Bosons with frustrated hopping on the stacked kagome lattice at filling 2/3

Each site of the infinite stacked kagome lattice (kagome layers directly above one another) holds any number of bosons, n = b†b. A site has 4 in-plane bonds and 2 interlayer bonds.
H = Σ_in-plane K_ij + 0.1 Σ_interlayer K_ij + Σ u_i, with K_ij = b_i†b_j + h.c. and u = 10n(n − 1).
Bound e, the lowest energy per site at mean density ⟨n⟩ = 2/3.

Bounds and percentage ranges are rounded outwards (lower ends down, upper ends up). Gaps and other percentages come from the printed numbers.

Anderson's bound writes H as a sum of overlapping cluster Hamiltonians h, each at least its lowest level. A chemical potential handles the density: replacing u by v = u − 1.14n shifts e by −0.76. Each h conserves N = Σ n, so small N can be diagonalized (levels at or near the minimum are rounded down, to certified floors). For the tail of large N, h is bounded by a sum of one-site floors, since ±K_ij ≤ n_i + n_j.
An in-plane bond has h = K₁₂ + (5/21)(v₁ + v₂). On |0, 2⟩, |1, 1⟩, |2, 0⟩ it is [443/105, √2, 0; √2, −19/35, √2; 0, √2, 443/105]. For N = 0…2 the lowest levels are 0, −1.2715, −1.2714. For whole n the floor is (50/21)n² − (767/210)n ≥ 3n − 299/70 on each end, so h ≥ 3N − 299/35, which is at least 0.4571 from N = 3 on.
An interlayer bond has 0.1 times the h of an in-plane bond.
So e ≥ 0.76 + 2 × (−1.2715) − 0.1272 ≥ −1.911.

Trial states bound e from above. The best Gutzwiller product of one-site states that was found has probabilities P(0), P(1), … ≈ 0.338, 0.657, 0.005, <0.001, … with |⟨b⟩| = 0.55; its phases are optimized over a 6-site cell. From its unrounded amplitudes, on-site energy 0.0941 and hopping −0.6659 give e ≤ −0.571. Products of clusters of 2 sites, holding 1/4 of the in-plane bonds, give −0.597. Those of 3 sites, holding 1/2 of the in-plane bonds, give −0.619.

In the table, a cluster's bonds first have equal weights within a class, each with its share of its ends. Then each u, n and bond gets its own weight. The chemical potential is optimized for every entry. Sectors up to the listed N (lower for a row's smaller clusters) are certified one by one. Gaps from the reweighted bounds to −0.619 are relative to T = 0.727, the size of the hopping energy in the cluster product.
clusters | sites | N ≤ | states in the largest sector | e ≥ (equal) | e ≥ (reweighted) | gap | seconds
bonds | 2, 2 | 24 | 25 | −1.910 | −1.910 | 178% | 0.2
pairs of adjacent bonds of one class | 3, 3 | 5 | 21 | −1.865 | −1.860 | 171% | 0.1
triangles + interlayer bonds | 3, 2 | 5 | 21 | −0.887 | −0.877 | 35% | 0.06
4-rings | 4 | 7 | 120 | −1.859 | −1.859 | 171% | 0.05

Once averaged over the lattice's symmetries, a state has the same ⟨n⟩, ⟨u⟩ and ⟨K⟩ throughout each class, and reweighting exploits that. The optimum of the equally weighted triangles + interlayer bonds has these uncertified averages:
part | averages | its best share of the class's u or K
α: 3 sites of degree 2 | ⟨n⟩ = 0.68, ⟨u⟩ = 0.12 | 0.90
3 in-plane bonds α–α | ⟨K⟩ = −0.45 | 1.00
β: 2 sites of degree 1 | ⟨n⟩ = 0.50, ⟨u⟩ = 0.00 | 0.10
1 interlayer bond β–β | ⟨K⟩ = −1.00 | 1.00
After reweighting, ⟨u⟩ = 0.13 on sites, ⟨K⟩ = −0.46 on in-plane bonds and ⟨K⟩ = −0.92 on interlayer bonds. Leaving the weights of n or of u unoptimized gives −0.886 or −0.883. With all weights free, also making equivalent sites agree on every P(n) up to n = 4 adds nothing visible. Thus −0.877 ≤ e ≤ −0.619, and the Gutzwiller bound is too high by 6.6% to 43% of T.

With the hopping scaled by s, using reweighted triangles + interlayer bonds:
s | e ≥ | Gutzwiller e ≤ | its largest |⟨b⟩|
1/4 | −0.194 | −0.126 | 0.49
1/2 | −0.405 | −0.263 | 0.51
3/4 | −0.634 | −0.411 | 0.53
5/4 | −1.134 | −0.744 | 0.57
3/2 | −1.403 | −0.931 | 0.59
2 | −1.970 | −1.347 | 0.64
As e is concave in s, the true hopping energy at s = 1 is at least (−1.97 + 0.619)/1 = −1.351 and at most (−0.619 + 0.194)/0.75 < −0.566.